Partition function of an Ising antiferromagnet on a random cubic graph

Spins σ = ±1 on sites a to j have H = −ΣJσσ′ over 15 bonds.
J = −1: ad, ae, ai, bf, bg, bh, cf, cg, cj, de, dh, ef, gi, hj, ij
Bound ln Z at kT = 1.

Bounds are rounded outwards (lower ones down, upper ones up), and the gaps between them come from the printed numbers.

As a trial state, keep only the tree ai, bg, cf, cg, cj, de, dh, ef, ij. Correlations multiply along it, with t = tanh(1) = 0.7616, so the other bonds' J⟨σσ⟩ are: ad via ijcfe, −t⁶; ae via ijcf, t⁵; bf via gc, t³; bh via gcfed, −t⁶; gi via cj, t³; hj via defc, t⁵. Gibbs–Bogoliubov adds (2t³ + 2t⁵ − 2t⁶)/T to 10 ln 2 + 9 ln cosh(1), so ln Z ≥ 11.841. Retuning the tree's correlations gives 12.590, with de moving most, to −0.16.

If a random tree contains each bond with probability ρ, then H is the mean of tree models with couplings J/ρ, and convexity bounds ln Z from above. With the two trees
ae, ai, bf, cf, cg, cj, dh, ef, hj
ad, bf, bg, bh, cf, de, ef, gi, ij
equally likely, ln Z ≤ 10 ln 2 + 6 ln cosh(2) + 3 ln cosh(1) ≤ 16.183. Over all 1,717 spanning trees, ρ is the effective resistance: it runs from about 0.55 on ad to about 0.66 on ai. The unrounded values give 16.014.

Any n sites can hold Σρ ≤ n − 1, and within that limit the best ρ evens out |J|/ρ. The densest part is the whole graph, with Σ|J| = 15 for nine tree bonds. So ln Z ≤ 10 ln 2 + 9 ln cosh(5/3) ≤ 16.009, whatever the signs.

Splitting Z by the relative signs of some spins merges them into one, which feels the sum of their fields. Each line bounds one branch's ln Z with its own best ρ, after any constant ΣJσσ′/T among the merged spins.
a = d: field −2e − h − i; −1 + 9 ln 2 + ln cosh(2) + 7 ln cosh(12/7) ≤ 13.935
a = −d: field h − i; 1 + 9 ln 2 + 7 ln cosh(11/7) + ln cosh(1) ≤ 14.116
a = d = j: field −c − 2e − 2h − 2i; −1 + 8 ln 2 + 7 ln cosh(2) ≤ 13.8202
a = d = −j: field c − 2e; −1 + 8 ln 2 + ln cosh(2) + 4 ln cosh(3/2) + 2 ln cosh(1) ≤ 10.1596
a = −d = j: field −c − 2i; 1 + 8 ln 2 + ln cosh(2) + 4 ln cosh(3/2) + 2 ln cosh(1) ≤ 12.1596
a = −d = −j: field c + 2h; 1 + 8 ln 2 + ln cosh(2) + 4 ln cosh(3/2) + 2 ln cosh(1) ≤ 12.1596
a = d = j = f: field −b − 2c − 3e − 2h − 2i; −1 + 7 ln 2 + ln cosh(3) + 5 ln cosh(11/5) ≤ 13.7567
a = d = j = −f: field b − e − 2h − 2i; −1 + 7 ln 2 + 4 ln cosh(2) + 2 ln cosh(1) ≤ 10.0197
a = d = −j = f: field −b − 3e; −1 + 7 ln 2 + ln cosh(3) + 5 ln cosh(1) ≤ 8.3303
a = d = −j = −f: field b + 2c − e; −1 + 7 ln 2 + ln cosh(2) + 2 ln cosh(3/2) + 3 ln cosh(1) ≤ 8.1893
a = −d = j = f: field −b − 2c − e − 2i; 1 + 7 ln 2 + 4 ln cosh(2) + 2 ln cosh(1) ≤ 12.0197
a = −d = j = −f: field b + e − 2i; 1 + 7 ln 2 + ln cosh(2) + 2 ln cosh(3/2) + 3 ln cosh(1) ≤ 10.1893
a = −d = −j = f: field −b − e + 2h; 1 + 7 ln 2 + 2 ln cosh(2) + 4 ln cosh(1) ≤ 10.2372
a = −d = −j = −f: field b + 2c + e + 2h; 1 + 7 ln 2 + 4 ln cosh(2) + 2 ln cosh(1) ≤ 12.0197
The table sums Z over these branches and those of further splits, giving each its own retuned tree for the lower bound. The spins are picked greedily for the upper bound, in an untimed search. Gaps are relative to ln Z − 10 ln 2, which by enumeration is 5.962.
spins merged | ln Z ≥ | ln Z ≤ | gap | time
ad | 12.711 | 14.723 | 34% | 0.09 s
adj | 12.817 | 14.161 | 23% | 0.1 s
adjf | 12.866 | 14.123 | 21% | 0.2 s
adjfh | 12.888 | 12.992 | 1.7% | 0.2 s
adjfhg | 12.893 | 12.894 | 0.017% | 0.04 s

Of one ring of 3 bonds, that one is frustrated; of two rings of 4 bonds, none is frustrated. Enumeration gives the levels −11 (×4), −9 (×12), −7 (×38), −5 (×104), … and ln Z = 12.893. Bethe's choice ρ = 1 gives 13.438, which the bounds already show to be too high. At other temperatures, without branching, ln Z is bounded as follows.
T | tree ≥ | exact | reweighted ≤
4 | 7.21 | 7.38 | 7.70
2 | 8.19 | 8.66 | 9.76
1/2 | 23.40 | 23.44 | 30.71
1/4 | 45.38 | 45.39 | 60.70